Boundary terms in a cluster bound for the Hubbard model on a chain with four-rings and five sites per cell at n = 1

Spin-½ electrons move on an infinite one-dimensional lattice with sites A, B, C, D and E in each cell. Each cell's bonds, with the far end's cell offset in brackets, are of four types:
  α: A–B, B–E(1)
  β: A–C, E–C(1)
  γ: C–D
  δ: C–E, A–C(1)
Coordination numbers are 3 for A and E, 2 for B, 5 for C, and 1 for D.

  H = −Σ_bonds t T_ij + Σ_sites (U/2) q_i²,

with T_ij = Σ_σ (c†_iσ c_jσ + h.c.) and q_i = n_i − 1. Here t = 1 and U = 3. There is n = 1 electron per site, and e is the ground-state energy per site.

Take the cluster A0 B0 C0 C1 D1 E1, with sites numbered 1 to 6 in that order. Sites are named by position, so B1 is site B of cell 1. Which equalities between the means of equivalent operators raise its lower bound on e most, starting from equal weights?

Bounds are rounded outwards (lower ones down, upper ones up). Gaps and percentages come from the printed numbers.

Averaging a ground state over the lattice's symmetries keeps its energy and gives equivalent terms equal means. The equivalent sites are A ~ E. So if a cluster operator h has the same total coefficient, for each type of term, as one cell of H, then 5e = ⟨h⟩, which is at least the lowest level λ of h over all sectors of particle number and Sᶻ. Particle–hole symmetry makes a chemical potential unnecessary. A cluster's means refer to the lowest state of h, or to a mixture if there are several. The cluster has the bonds α 12 26, β 13, γ 45, δ 14 46. Equal weights give
  h = −(T_12 + T_14 + T_26 + T_45 + T_46) − 2 T_13 + 1.5(q_1² + q_2² + q_5² + q_6²) + 0.75(q_3² + q_4²),
and e ≥ −1.2144. The largest sector has 400 states. Some of the means that should agree are (uncertified)
  q_1² 0.386, q_6² 0.269;
  q_3² 0.376, q_4² 0.326;
  T_12 0.484, T_26 1.391;
  T_14 0.476, T_46 0.781.

Upper bounds come from trial states. Uncorrelated sites, filled at random so as to minimize just the on-site terms, have energy 0. A Hartree–Fock state (local spins up to 0.42, a net spin of 0.10 per site) gives e ≤ −0.7076. Matrix-product states of bond dimension 16, 40 and 100 give e ≤ −0.7456, −0.7636 and −0.7680, the last with Sᶻ = 1/2 per cell. A gap is the distance from a lower bound to −0.7680, relative to the energy 0.7680 gained over the uncorrelated sites.

If operators F and G are equivalent in the lattice, a multiple of F − G may be added to h, and the best one forces ⟨F⟩ = ⟨G⟩. We write S_i for the spin at i, X_ij = Σ_σ (c†_iσ c_jσ + h.c.)(n_i,−σ − ½), Y_ij = Σ_σ (c†_iσ c_jσ + h.c.)(n_i,−σ − n_j,−σ)² and S_ij = ½ c†_i σ c_j + h.c. (σ being the Pauli matrices). For the five types of operator whose means disagree most, among simple ones on up to three orbitals, imposing just the most violated relation gives
  Y_26 − Y_12, with mean 0.949: e ≥ −1.1622;
  T_26 − T_12, with mean 0.907: e ≥ −1.1687;
  S_1·S_2 − S_2·S_6, with mean 0.405: e ≥ −1.1497;
  q_1² T_26 − q_6² T_12, with mean 0.403: e ≥ −1.1682;
  T_46 − T_14, with mean 0.305: e ≥ −1.2090.
Each step below makes such trials and keeps the best, reoptimizing all coefficients. An arrow is a translation, and ~ another symmetry.
step | F | G | their sites | ⟨F⟩, ⟨G⟩ before | both after | lower bound | its rise as a share of the starting gap
1 | S_1·S_2 | S_2·S_6 | A0 B0 ~ B0 E1 | −0.042, −0.447 | −0.186 | −1.1497 | 14%
2 | q_1² T_46 | q_6² T_14 | A0 C1 E1 ~ E1 A0 C1 | 0.439, 0.126 | 0.252 | −1.1198 | 6.7%
3 | Y_26 | Y_12 | B0 E1 ~ A0 B0 | 0.947, 0.540 | 0.715 | −1.1032 | 3.7%
4 | Y_46 | Y_14 | C1 E1 ~ A0 C1 | 0.616, 0.378 | 0.420 | −1.0982 | 1.1%
5 | q_1² T_26 | q_6² T_12 | A0 B0 E1 ~ E1 A0 B0 | 0.373, 0.205 | 0.333 | −1.0862 | 2.7%
6 | X_16 | X_61 | A0 E1 ~ E1 A0 | 0.023, −0.019 | 0.008 | −1.0843 | 0.4%
7 | S_2·S_56 | S_2·S_15 | B0 D1 E1 ~ B0 A0 D1 | 0.303, 0.222 | 0.242 | −1.0817 | 0.6%
8 | T_46 | T_14 | C1 E1 ~ A0 C1 | 0.741, 0.705 | 0.712 | −1.0813 | 0.1%
9 | q_1² | q_6² | A0 ~ E1 | 0.353, 0.328 | 0.352 | −1.0803 | 0.2%
10 | T_26 | T_12 | B0 E1 ~ A0 B0 | 1.070, 1.057 | 1.066 | −1.0799 | 0.1%
11 | q_3² | q_4² | C0 → C1 | 0.358, 0.345 | 0.350 | −1.0798 | 0.02%
12 | X_43 | X_34 | C1 C0 ~ C0 C1 | 0.009, −0.003 | 0.003 | −1.0797 | 0.02%

Steps 1, 2, 3, 4, 5, 6, 7 and 12 bring in operators that h did not contain. Rounded to three decimals, the final certificate adds to h
  0.537(S_1·S_2 − S_2·S_6) + 0.095(q_1² T_46 − q_6² T_14) + 0.203(Y_26 − Y_12) + 0.127(Y_46 − Y_14) + 0.143(q_1² T_26 − q_6² T_12) − 0.208(X_16 − X_61) + 0.278(S_2·S_56 − S_2·S_15) + 0.429(T_46 − T_14) + 1.18(q_1² − q_6²) + 0.349(T_26 − T_12) + 0.071(q_3² − q_4²) + 0.079(X_43 − X_34).
With 0, 1, 2, … electrons the lowest levels are about 7.50, 2.57, −1.33, −3.35, −4.57, −5.398, −5.398, −5.398, −4.57, −3.35, −1.33, 2.57, 7.50. The proved minimum gives e ≥ −5.3982/5 ≥ −1.0797.

Optimizing the weights of H's terms imposes 4 relations and gives −1.0925. Whole families, with P_ij = c†_i↑ c†_i↓ c_j↓ c_j↑ + h.c. and R_kij = c†_k↑ c†_k↓ (c_i↓ c_j↑ + c_j↓ c_i↑) + h.c., add to that:
family | more relations | lower bound | share of that gap closed
+ q_k² S_i·S_j | 12 | −1.0811 | 3.5%
+ S_i·S_j | 3 | −1.0822 | 3.2%
+ S_k·S_ij | 4 | −1.0835 | 2.8%
+ X_ij | 4 | −1.0864 | 1.9%
+ R_kij | 4 | −1.0881 | 1.4%
+ P_ij | 3 | −1.0885 | 1.2%
+ Y_ij | 2 | −1.0889 | 1.1%
+ q_k T_ij | 4 | −1.0890 | 1.1%
+ q_i q_j | 3 | −1.0893 | 1.0%
+ q_k² T_ij | 8 | −1.0897 | 0.9%
+ q_i² q_j² | 3 | −1.0912 | 0.4%
+ the families on up to two orbitals together | 18 | −1.0795 | 4.0%
+ the families on up to three orbitals together | 50 | −1.0793 | 4.1%
The first eight families' largest mismatches at the optimized weights are q_4² S_1·S_2 −0.042 against q_4² S_2·S_6 −0.091; S_1·S_2 −0.169 against S_2·S_6 −0.307; S_2·S_56 0.343 against S_2·S_15 0.175; X_65 0.128 against X_15 0.024; R_256 −0.077 against R_215 −0.119; P_15 −0.003 against P_56 −0.025; Y_46 0.523 against Y_14 0.450; q_2 T_15 0.119 against q_2 T_56 0.077.
The last row took 5 s from a warm start, and the twelve chosen relations reach 99.7% of its gain over their starting point.

The gap 0.3113 of the best bound splits among the terms of H by the difference of their uncertified means:
term | coefficient per site | mean in the bound | in the best trial state | part of the gap
q_i² on A and E | 0.6 | 0.3494 | 0.2624 | −0.0522
q_i² on B | 0.3 | 0.2794 | 0.2606 | −0.0056
q_i² on C | 0.3 | 0.3546 | 0.3433 | −0.0034
q_i² on D | 0.3 | 0.2366 | 0.1613 | −0.0226
T_ij on α bonds | −0.4 | 1.0698 | 1.0382 | 0.0126
T_ij on β bonds | −0.4 | 1.3276 | 0.7561 | 0.2286
T_ij on γ bonds | −0.2 | 1.4661 | 1.0777 | 0.0777
T_ij on δ bonds | −0.4 | 0.7448 | 0.5545 | 0.0761
These approximate parts add up to 0.3112.

Result: −1.0793 ≤ e ≤ −0.7680, a gap of 41%. The lower bound comes from adding the families on up to three orbitals together, by a separate certificate that is not shown. The best mean-field energy found, −0.7076, is too high by 0.0604 to 0.3717.